Free energy of the Ising model with four-spin terms on the square lattice

The infinite square lattice has a site at each integer (x,y). Bonds join sites that differ by (1,0) or (0,1). Each site has a spin + or −, and δᵢⱼ is 1 for equal spins and 0 otherwise. Likewise tᵢⱼₖₗ = 1 marks four spins whose product is +. The Boltzmann weight has a factor (3/2)^δᵢⱼ for each bond and 2^(tᵢⱼₖₗ) for each set of four sites that form a ring of bonds. Bound κ = lim Z^(1/N), where Z sums these weights on a rectangle of N sites with free boundaries. The free energy per site is −kT ln κ.

Bounds are rounded outwards (lower ones down, upper ones up), and the gaps between them come from the printed numbers.

Let λₙ and μₙ be the growth factors of Z per row on an open strip and on a cylinder, with rows of n sites. Building Z column by column instead uses a matrix S that is symmetric, because the weights are mirror symmetric. It is also positive semidefinite, by Schur's product theorem, since the matrix of weights along a bond of a row and that between the left and right sides of a plaquette are. Rayleigh's principle for S, with half of a strip as trial vector, gives κ^(n−m) ≥ λₙ/λₘ for any m < n, and tr Sⁿ gives κⁿ ≤ μₙ (Calkin–Wilf).

Each growth factor is the top eigenvalue of a transfer matrix T. Rows equivalent under spatial symmetry or exchanging + with − form one class. Entry (i, j) sums the weights of all rows of class j that can follow one of class i.

Strip of 1, on + alone: λ₁ = 5/2.
Strip of 2, on ++, +−: 4T = [39 12; 18 26], so λ₂ = (65 + √1033)/8 ≈ 12.143.
Cylinder of 2, joined both ways round, on ++, +−: 4T = [117 12; 27 52], so μ₂ = (169 + √5521)/8 ≈ 30.413.
Strip of 3, on +++, ++−, +−+: 16T = [630 360 60; 270 510 120; 135 360 280] maps (37, 29, 23) to (35130, 27540, 21875), so 35130/37 ≤ 16λ₃ ≤ 21875/23. Numerically, λ₃ ≈ 59.355.
Cylinder of 3, on +++, ++−: 16T = [1890 540; 405 1200], so μ₃ = (1545 + 15√1501)/16 ≈ 132.88.
Strip of 4, on ++++, +++−, ++−+, ++−−, +−+−, +−−+: 32T = [5238 2808 936 1296 144 432; 2106 4140 1080 702 312 936; 1053 1620 2760 1404 624 468; 1944 1404 1872 3492 288 216; 486 1404 1872 648 1552 864; 972 2808 936 324 576 2328] maps (31, 24, 19, 24, 15, 19) to (289026, 224478, 175911, 221760, 139578, 175956), so 221760/24 ≤ 32λ₄ ≤ 224478/24. Numerically, λ₄ ≈ 290.88.
Cylinder of 4, on ++++, +++−, ++−−, +−+−: 32T = [15714 5616 2592 144; 3159 9900 2808 624; 2916 5616 7308 576; 729 5616 2592 3104] maps (11, 5, 5, 3) to (214326, 100161, 98424, 58371), so 58371/3 ≤ 32μ₄ ≤ 100161/5. Numerically, μ₄ ≈ 613.77.
Cylinder of 5, on +++++, ++++−, +++−−, ++−+−: 128T = [267300 113400 97200 10800; 51030 167400 89100 33120; 43740 89100 173880 31680; 10935 74520 71280 90240] maps (10, 5, 5, 3) to (3758400, 1892160, 1847340, 1109070), so 1847340/5 ≤ 128μ₅ ≤ 1892160/5. Numerically, μ₅ ≈ 2927.2.

Each eigenvalue lies between a Rayleigh quotient and the largest ratio (Tv)ᵢ/vᵢ of a positive vector (Collatz–Wielandt), and what follows uses those enclosures unrounded, or the exact values. The table skips some odd n, takes the best m, and gives the least gap so far in ln κ over the estimated entropy, Δ ≈ 0.47 per site.
n | m | κ ≥ | κ ≤ | gap/Δ | time
2 | 1 | 4.8570 | 5.5148 | 27% | <0.01 s
3 | 2 | 4.8881 | 5.1030 | 9.2% | <0.01 s
4 | 3 | 4.9007 | 4.9774 | 3.3% | <0.01 s
5 | 4 | 4.9058 | 4.9351 | 1.3% | <0.01 s
6 | 5 | 4.9079 | 4.9198 | 0.52% | <0.01 s
8 | 7 | 4.9092 | 4.9116 | 0.10% | <0.01 s
10 | 9 | 4.90944 | 4.90998 | 0.023% | 0.01 s
12 | 11 | 4.90948 | 4.90963 | 0.0065% | 0.04 s
14 | 13 | 4.909494 | 4.909533 | 0.0017% | 0.2 s
16 | 15 | 4.909495 | 4.909508 | 0.00056% | 0.7 s

Altogether 1.5911710 ≤ ln κ ≤ 1.5911738. With all weights raised to the powers 1 ∓ 0.005, μ₁₆ gives κ ≤ 4.882231 and κ ≤ 4.937021. As ln κ is convex in that power, chords to κ ≥ 4.909495 bound its slope, the mean log weight per site: 1.1137 ≤ ⟨ln w⟩ ≤ 1.1183. So the entropy has 0.4728 ≤ ln κ − ⟨ln w⟩ ≤ 0.4775.